Enclosing the natural occupation numbers of ScH₃

ScH₃ is trigonal planar, in the yz plane with one bond along z. It has Sc–H = 1.81 Å. Ĥ is the Coulomb Hamiltonian of 6 electrons (18 more are frozen) in 9 orbitals: 4a₁′² 3e′⁴ of Hartree–Fock (RHF) in def2-TZVP, and the 6 virtual combinations closest to the MINAO space. Its rounded integrals define a finite-basis problem, not the continuum one. Energies are in mEh, with totals counted from E(RHF) = −761.447 Eh. The Fock levels are 4a₁′ −440 (62% on H), 3e′ −395 (82% on H), 5a₁′ 53 (99% on Sc), 1e″ 105 (100% on Sc), 4e′ 170 (83% on Sc) and 6a₁′ 318 (65% on Sc). Percentages are uncertified weights of orbitals on sets of like atoms and, below, of vectors in excitations i → a of the RHF determinant (only the largest are listed).

ψ is the lowest of 690 ¹A₁ states (in C₂v), and n₁ ≥ … ≥ n₉ are the eigenvalues of its spin-summed one-electron density matrix. Given sharp floors L under its energy and β under the next level, bound them from the energies E and occupations of trial states φ: the normalized Møller–Plesset wavefunctions through a given order. Bounds are rounded outwards. Widths are taken from the printed bounds; other table entries, intermediate steps and diagnostics use unrounded values.

As an exception, sums of occupations come from their rounded bounds. The margin (±) from Weyl's inequality is rounded up.

The second ¹A₁ level (91% 3e′ → 5a₁′), rounded down, is β = 136. A verified Cholesky factorization of Ĥ − β plus a rank-one term proves that only ψ lies below it (this step needs the whole matrix, and is not timed below). A converged Temple bound gives L ≈ −17.453. By Eckart, the angle between φ and ψ has sin²θ ≤ (E − L)/(β − L). Half of any orbital's occupation is a probability, sin²α, and no measurement separates two states by more than their angle, so α moves by at most θ. By min–max this holds for each n_k.

Order 3 lies 0.19815 above L, so θ ≤ arcsin √(0.19815/153.453) ≈ 0.03595. Its n₄ = 0.0121 has α = 0.0779, so ψ's lies between 2 sin²(0.0779 − θ) and 2 sin²(0.0779 + θ), in [0.003, 0.026]. Its n₃ = 1.9862 has α = 1.4876, so ψ's lies between 2 sin²(1.4876 − θ) and 2 sin²(1.4876 + θ), in [1.971, 1.996]. Weyl's inequality with the trace distance gives only n₄ = 0.0121 ± 0.0719, which does not even prove it positive. The last column divides by the uncertified true n₄ = 0.0134.
φ | dimension | ms to find φ | E − L | θ ≤ | true θ (uncertified) | n₃ of φ | of ψ | n₄ of φ | of ψ | width/n₄
RHF | 1 | <0.1 | 17.5 | 0.344 | 0.15 | 2 | [1.772, 2] | 0 | [0, 0.228] | 17
order 1 | 63 | 0.3 | 2.61 | 0.131 | 0.077 | 1.9926 | [1.927, 2] | 0.0071 | [0, 0.072] | 5.4
order 2 | 470 | 0.4 | 0.679 | 0.0666 | 0.041 | 1.9887 | [1.959, 2] | 0.0107 | [0, 0.039] | 2.9
order 3 | 690 | 0.7 | 0.198 | 0.0360 | 0.022 | 1.9862 | [1.971, 1.996] | 0.0121 | [0.003, 0.026] | 1.7
order 4 | 690 | 0.9 | 0.0604 | 0.0199 | 0.012 | 1.9848 | [1.977, 1.991] | 0.0128 | [0.007, 0.020] | 0.97
order 6 | 690 | 1 | 0.00615 | 0.00633 | 0.0039 | 1.9836 | [1.9812, 1.9859] | 0.0132 | [0.0112, 0.0154] | 0.31
order 8 | 690 | 2 | 0.000712 | 0.00216 | 0.0013 | 1.9832 | [1.9824, 1.9841] | 0.0134 | [0.0126, 0.0141] | 0.11

With order 8's θ ≤ 0.00216:
occupation | φ's natural orbital | in φ | α | in ψ
n₁ | 100% 4a₁′ | 1.9909 | 1.5033 | [1.9903, 1.9915]
n₂, n₃ | 100% 3e′ | 1.9832 | 1.4791 | [1.9824, 1.9841]
n₄ | 93% 6a₁′ | 0.0134 | 0.0818 | [0.0126, 0.0141]
n₅, n₆ | 100% 4e′ | 0.0133 | 0.0817 | [0.0126, 0.0141]
n₇ | 93% 5a₁′ | 0.0018 | 0.0297 | [0.00151, 0.00203]
n₈, n₉ | 100% 1e″ | 0.0004 | 0.0146 | [0.00031, 0.00057]

The weak occupations, from n₄ on, add up to [0.0399, 0.0455], while 6 less the others gives [0.0403, 0.0449]. Provably none lies between 0.02 and 1.98, a common rule for choosing active orbitals. Lowering L by 0.1 would widen n₄ to [0.006, 0.023], by 1 to [0, 0.053] and by 10 to [0, 0.213].

Varying Sc–H, with new orbitals, order 8 gives:
Sc–H | E − L | β − L | θ ≤ | n₃ of φ | of ψ | n₄ of φ | of ψ
1.60 Å | 0.000666 | 166 | 0.00201 | 1.9847 (3e′) | [1.9840, 1.9855] | 0.0125 (4e′) | [0.0118, 0.0132]
1.81 Å | 0.000712 | 153 | 0.00216 | 1.9832 (3e′) | [1.9824, 1.9841] | 0.0134 (6a₁′) | [0.0126, 0.0141]
2.00 Å | 0.00114 | 134 | 0.00292 | 1.9795 (3e′) | [1.9782, 1.9807] | 0.0177 (6a₁′) | [0.0166, 0.0189]
2.20 Å | 0.00229 | 111 | 0.00455 | 1.9722 (3e′) | [1.9700, 1.9744] | 0.0252 (6a₁′) | [0.0232, 0.0273]